Building Bazley's bound for ¹Σ⁺, ³Σ⁺ and ³Π in BLiH⁷⁺ (line, R = 0.5 bohr)

Two electrons move in the continuum around fixed nuclei: B, H and Li lie on a line in that order, with spacing R, where R = 0.5. In atomic units Ĥ = h₁ + h₂ + 1/r₁₂, with h = −∇²/2 − 5/r_B − 1/r_H − 3/r_Li. Energies omit the nuclear repulsion, 3/0.5 + 5/0.5 + 15/1 = 31. The point group is C∞v, of whose rotations about the z axis only multiples of 45° are used to sort the states. In each of the sectors ¹Σ⁺ (totally symmetric), ³Σ⁺ and ³Π (transforming like x), the levels are E₀ ≤ E₁ ≤ …, with each multiplet counted once. Which configurations carry the lower bound on E₀?

Bounds are rounded outwards (lower ones down, upper ones up). Gaps and percentages come from the printed numbers.

The states of h below −2.06 are counted by the eigenvalues above 1 of its Birman–Schwinger kernel. Expanding that in 1950 Sturmians, with a bound on the rest, shows that eigenvalue number 30 is at most 0.968, so there are only 29: 9×σ + 6×π + 3×δ + φ. Gaussian orbitals |i⟩ approximate those, and 4×σ + 2×π more, marked °, allow for correlation. Bounds on their residuals prove h ≥ Σ eᵢ|i⟩⟨i| − 2.06(1 − P), where P projects on all 37. These are the main ones used below, with their radius about the centre of charge, their mean inverse distance from each kind of centre (which shows where they sit) and their e:

orbital | √⟨r²⟩ | ⟨1/r_B⟩ | ⟨1/r_H⟩ | ⟨1/r_Li⟩ | e
1σ | 0.486 | 4.89 | 2.17 | 1.09 | −17.651
2σ | 0.675 | 1.46 | 2.22 | 3.08 | −11.457
1π | 0.872 | 1.44 | 1.42 | 1.08 | −7.143
3σ | 1.05 | 1.44 | 1.57 | 1.26 | −6.222
4σ | 1.1 | 1.46 | 1.17 | 1.23 | −5.864
2π | 1.3 | 0.98 | 0.99 | 1.04 | −4.603
5σ | 1.5 | 0.82 | 0.93 | 1.03 | −4.583
3π | 1.9 | 0.74 | 0.74 | 0.62 | −3.568
6σ | 2.2 | 0.69 | 0.72 | 0.58 | −3.170
7σ | 2.2 | 0.70 | 0.63 | 0.68 | −3.015
6π | 3.2 | 0.45 | 0.45 | 0.40 | −2.128
10σ° | 1.3 | 1.74 | 2.30 | 1.41 | −1.516
11σ° | 1.3 | 2.42 | 1.43 | 2.80 | −1.104
12σ° | 1.3 | 2.26 | 2.04 | 1.44 | −0.314
8π° | 1.5 | 1.98 | 1.54 | 0.99 | −0.040
13σ° | 0.94 | 3.47 | 1.75 | 2.34 | 0.364

Without repulsion a configuration has its bare energy, the sum of its e. A state with an electron outside P is only known to lie above −17.651 − 2.06 = −19.711, a ceiling on every bound from these orbitals. Bazley's projection restores part of the repulsion: by Cauchy–Schwarz, 1/r₁₂ is at least the operator that is (Q r₁₂ Q)⁻¹ on a set Q of configurations and 0 elsewhere, so that replacement lowers every level. A bound is set either by an eigenvalue of the matrix inside Q or by something left outside. Q starts from the lowest configuration. Each later step adds the lowest one outside if that holds the bound down, and otherwise the one that gains most at that step. The first few give a certificate: with their bare energies D on a diagonal and a rounded matrix M ≥ Q r₁₂ Q, completing squares in D + M⁻¹ − x leaves as many negative ones as there are eigenvalues below x. That is done with the exact M⁻¹ and shown rounded, without terms under 0.0005, and rounding M and x can leave it a little below the table's row for the same configurations. The conclusions use each table's last row, and not these short certificates.

¹Σ⁺ has 13·14/2 (σ⊗σ) + 8·9/2 (π⊗π) + 3·4/2 (δ⊗δ) + 1·2/2 (φ⊗φ) = 134 configurations. From above, 256 correlated Gaussians give −32.4038, which leaves 2.8982 to recover from bare (1σ)².

added to Q | its bare energy | bound set by | E₀ ≥ | recovered
(1σ)² | −17.651 − 17.651 = −35.302 | Q's matrix | −33.071 | 77.0%
1σ 2σ | −17.651 − 11.457 = −29.108 | Q's matrix | −33.018 | 78.8%
1σ 4σ | −17.651 − 5.864 = −23.515 | Q's matrix | −32.965 | 80.6%
1σ 11σ° | −17.651 − 1.104 = −18.755 | Q's matrix | −32.941 | 81.5%
1σ 7σ | −17.651 − 3.015 = −20.666 | Q's matrix | −32.914 | 82.4%
1σ 13σ° | −17.651 + 0.364 = −17.287 | Q's matrix | −32.878 | 83.6%
1σ 12σ° | −17.651 − 0.314 = −17.965 | Q's matrix | −32.863 | 84.2%
all 134 |  | Q's matrix | −32.653 | 91.4%

For the first three, with x = −32.97:

rows of M | rows of M⁻¹, to four decimals | diagonal of D + M⁻¹ − x
0.449  −0.109  −0.097 | 2.3593  0.3237  0.2478 | 0.0273
−0.109  0.881  −0.113 | 0.3237  1.1951  0.1554 | 5.0571
−0.097  −0.113  1.071 | 0.2478  0.1554  0.9725 | 10.4275

The quadratic form is about 10.428(v₃ + 0.024v₁ + 0.015v₂)² + 5.055(v₂ + 0.063v₁)² + 0.0011v₁². Outside Q nothing is below 1σ 3σ at −23.873, so E₀ ≥ −32.97, against the table's −32.965.

³Σ⁺ has 13·12/2 (σ⊗σ) + 8·7/2 (π⊗π) + 3·2/2 (δ⊗δ) = 109 configurations. From above, 256 correlated Gaussians give −27.9392, which leaves 1.1688 to recover from bare 1σ 2σ.

added to Q | its bare energy | bound set by | E₀ ≥ | recovered
1σ 2σ | −17.651 − 11.457 = −29.108 | Q's matrix | −28.068 | 89.0%
2σ 3σ | −11.457 − 6.222 = −17.679 | Q's matrix | −28.048 | 90.7%
1σ 3σ | −17.651 − 6.222 = −23.873 | Q's matrix | −28.027 | 92.5%
1σ 4σ | −17.651 − 5.864 = −23.515 | Q's matrix | −28.021 | 93.0%
2σ 10σ° | −11.457 − 1.516 = −12.973 | Q's matrix | −28.015 | 93.5%
2σ 6σ | −11.457 − 3.170 = −14.627 | Q's matrix | −28.008 | 94.1%
1σ 5σ | −17.651 − 4.583 = −22.234 | Q's matrix | −28.001 | 94.7%
all 109 |  | Q's matrix | −27.964 | 97.9%

For the first three, with x = −28.029:

rows of M | rows of M⁻¹, to four decimals | diagonal of D + M⁻¹ − x
0.962  −0.157  −0.149 | 1.0865  0.1350  0.1612 | 0.0075
−0.157  1.274  −0.009 | 0.1350  0.8018  0.0270 | 11.1518
−0.149  −0.009  1.012 | 0.1612  0.0270  1.0121 | 5.1681

The quadratic form is about 11.152(v₂ + 0.012v₁ + 0.002v₃)² + 5.168(v₃ + 0.031v₁)² + 0.0009v₁². Outside Q nothing is below 1σ 4σ at −23.515, so E₀ ≥ −28.029, against the table's −28.027.

³Π has 13·8 (σ⊗π) + 8·3 (π⊗δ) + 3·1 (δ⊗φ) = 131 configurations. From above, 256 correlated Gaussians give −23.5558, which leaves 1.2382 to recover from bare 1σ 1π.

added to Q | its bare energy | bound set by | E₀ ≥ | recovered
1σ 1π | −17.651 − 7.143 = −24.794 | Q's matrix | −23.712 | 87.4%
1σ 3π | −17.651 − 3.568 = −21.219 | Q's matrix | −23.686 | 89.5%
1σ 8π° | −17.651 − 0.040 = −17.691 | Q's matrix | −23.674 | 90.5%
1σ 6π | −17.651 − 2.128 = −19.779 | Q's matrix | −23.658 | 91.7%
1σ 2π | −17.651 − 4.603 = −22.254 | Q's matrix | −23.646 | 92.7%
1π 4σ | −7.143 − 5.864 = −13.007 | Q's matrix | −23.640 | 93.2%
2σ 2π | −11.457 − 4.603 = −16.060 | Q's matrix | −23.636 | 93.5%
all 131 |  | Q's matrix | −23.587 | 97.5%

For the first three, with x = −23.676:

rows of M | rows of M⁻¹, to four decimals | diagonal of D + M⁻¹ − x
0.925  −0.217  −0.091 | 1.1292  0.1542  0.1212 | 0.0112
−0.217  1.782  −0.245 | 0.1542  0.5990  0.1387 | 3.0560
−0.091  −0.245  1.159 | 0.1212  0.1387  0.9017 | 6.8867

The quadratic form is about 6.887(v₃ + 0.018v₁ + 0.020v₂)² + 3.053(v₂ + 0.050v₁)² + 0.0015v₁². Outside Q nothing is below 1σ 2π at −22.254, so E₀ ≥ −23.676, against the table's −23.674.

Taking out of the full Q every configuration with an orbital of one symmetry lowers the bounds by:

orbitals | ¹Σ⁺ | ³Σ⁺ | ³Π
σ | 2.649 (to bare (1σ)²) | 1.144 (to bare 1σ 2σ) | 1.207 (to bare 1σ 1π)
π | 0.063 | 0.006 | 1.207 (to bare 1σ 1π)
δ | under 0.001 | under 0.001 | 0.005
φ | under 0.001 | unused | under 0.001

The full bounds took 27 s. In the vector that attains each (uncertified), the slack comes from the projected repulsion and from replacing h by e. Those two parts reach from the unrounded bound up to that vector's own true energy, and so need not add up to the gap to the Gaussians' upper bound. That gap is also given relative to the ionization energy (the ion's ground energy, from a separate trial function, less this level's upper bound: −17.646 + 32.403 = 14.757 for ¹Σ⁺, −17.646 + 27.939 = 10.293 for ³Σ⁺, −17.646 + 23.555 = 5.909 for ³Π).

sector | leading weights | true − projected repulsion | ⟨h₁ + h₂⟩ − bare | gap
¹Σ⁺ | (1σ)² 0.989, 1σ 2σ 0.0066, 1σ 4σ 0.0015 | 2.7978 − 2.5498 = 0.2480 | 0.0208 | 0.2492 (1.7%)
³Σ⁺ | 1σ 2σ 0.997, 1σ 3σ 0.0013, 1σ 4σ 0.00038 | 1.1356 − 1.1261 = 0.0095 | 0.0160 | 0.0248 (0.24%)
³Π | 1σ 1π 0.988, 1σ 2π 0.0049, 1σ 3π 0.0043 | 1.1904 − 1.1652 = 0.0252 | 0.0102 | 0.0312 (0.53%)